A vacancy with 12 nuclei, in a field

An electron spin 1/2 has H = 100 Sᶻ + Σ A S·I (model values, MHz) with 3 × ¹⁴N (I = 1, A = 60), 6 × ¹⁴N (I = 1, A = 4) and 3 × ¹⁴N (I = 1, A = 3). Bound the lowest energy E at M = Sᶻ + Σ Iᶻ = −15/2, −1/2 and 17/2.

Bounds are rounded outwards (lower ones down, upper ones up), and the pieces' minima and the coefficients in Hψ/ψ are rounded down. Gains and percentages come from the printed bounds.

A star of bonds has no sign problem, so by Perron–Frobenius each group's total spin K is maximal in the lowest state, K = (3, 6, 3). Give each a piece A S·K + βSᶻ − μm, with m = Sᶻ + Kᶻ. These sum to H − μM if Σβ = 100 + 2μ, and then E ≥ μM + the sum of their minima. Their lower Breit–Rabi levels are −A/4 − μm − ½√(A²(K+½)² + 2Aβm + β²), or AK/2 ± β/2 − μm in the stretched states m = ±(K+½). With μ = 0, β = (94, 1, 5) gives E ≥ −157.422 − 14.426 − 8.000 = −179.848 at every M.

Barta's bound is E ≥ min Hψ/ψ for any ψ > 0, with the off-diagonal elements made negative. View a group as 2K qubits with n up, and take ψ = Π zⁿ. To the diagonal energy, flip-flops add −Σ|A|z(2K − n)/2 with the electron up, and −Σ|A|n/(2z) with it down.

M = −15/2. The basis state Sᶻ = −1/2, Kᶻ = (2, −6, −3) gives E ≤ −(100 + 60×2 − 4×6 − 3×3)/2 = −93.5. With μ = −7 the minima are:
  A = 60, β = 54.9, at m = 3/2: −15 + 10.5 − ½√(210² + 9882 + 54.9²) ≥ −123.870
  A = 4, β = 26.6, at m = −13/2 (stretched): 12 − 13.3 − 45.5 ≥ −46.800
  A = 3, β = 4.5, at m = −7/2 (stretched): 4.5 − 2.25 − 24.5 ≥ −22.250
So E ≥ −123.870 − 46.800 − 22.250 + 52.5 = −140.42. With z = (1.04, 0.0351, 0.0261), Hψ/ψ is at least:
  electron up, Σn = 4: −244.778 + 61.2n₁ + 2.07n₂ + 1.539n₃, least at (0, 0, 4): −238.622
  electron down, Σn = 5: 56.5 − 58.847n₁ − 58.981n₂ − 58.972n₃, least at (0, 5, 0): −238.405
So E ≥ −238.622 by Barta. Diagonalizing 36 states certifies [−139.228, −139.227], with ⟨Kᶻ⟩ ≈ (1.65, −5.89, −2.97).

M = −1/2. The basis state Sᶻ = −1/2, Kᶻ = (3, 0, −3) gives E ≤ −(100 + 60×3 − 3×3)/2 = −135.5. With μ = −2 the minima are:
  A = 60, β = 38, at m = 5/2: −15 + 5 − ½√(210² + 11400 + 38²) ≥ −129.315
  A = 4, β = 41, at m = −5/2: −1 − 5 − ½√(26² − 820 + 41²) ≥ −25.603
  A = 3, β = 17, at m = −5/2: −0.75 − 5 − ½√(10.5² − 255 + 17²) ≥ −11.756
So E ≥ −129.315 − 25.603 − 11.756 + 1 = −165.674. With z = (1.3, 1.2, 1), Hψ/ψ is at least:
  electron up, Σn = 11: −328.3 + 69n₁ + 4.4n₂ + 3n₃, least at (0, 5, 6): −288.3
  electron down, Σn = 12: 56.5 − 53.077n₁ − 3.667n₂ − 3n₃, least at (6, 6, 0): −283.964
So E ≥ −288.3 by Barta. Diagonalizing 97 states certifies [−158.42, −158.41], with ⟨Kᶻ⟩ ≈ (2.71, −0.62, −2.19).

M = 17/2. The basis state Sᶻ = −1/2, Kᶻ = (3, 6, 0) gives E ≤ −(100 + 60×3 + 4×6)/2 = −152. With μ = −1 the minima are:
  A = 60, β = 66, at m = 5/2: −15 + 2.5 − ½√(210² + 19800 + 66²) ≥ −143.130
  A = 4, β = 20, at m = 7/2: −1 + 3.5 − ½√(26² + 560 + 20²) ≥ −17.724
  A = 3, β = 12, at m = 1/2: −0.75 + 0.5 − ½√(10.5² + 36 + 12²) ≥ −8.769
So E ≥ −143.130 − 17.724 − 8.769 − 8.5 = −178.123. With z = (2.2, 48, 64), Hψ/ψ is at least:
  electron up, Σn = 20: −2180.5 + 96n₁ + 98n₂ + 97.5n₃, least at (6, 8, 6): −235.5
  electron down, Σn = 21: 56.5 − 43.637n₁ − 2.042n₂ − 1.524n₃, least at (6, 12, 3): −234.398
So E ≥ −235.5 by Barta. Diagonalizing 25 states certifies [−171.117, −171.116], with ⟨Kᶻ⟩ ≈ (2.89, 5.16, 0.89).

Each bound's distance from the upper end of E's enclosure, relative to that end's gain below the basis state. The last two bounds optimize a log ψ that is quadratic in the n's:
M | gain | pieces | Barta | quadratic, lower | quadratic, upper
−15/2 | 45.727 | 2.6% | 217% | −139.312 (0.19%) | −139.224 (<0.01%)
−1/2 | 22.91 | 32% | 567% | −164.97 (29%) | −158.23 (0.79%)
17/2 | 19.116 | 37% | 337% | −174.00 (15%) | −171.090 (0.14%)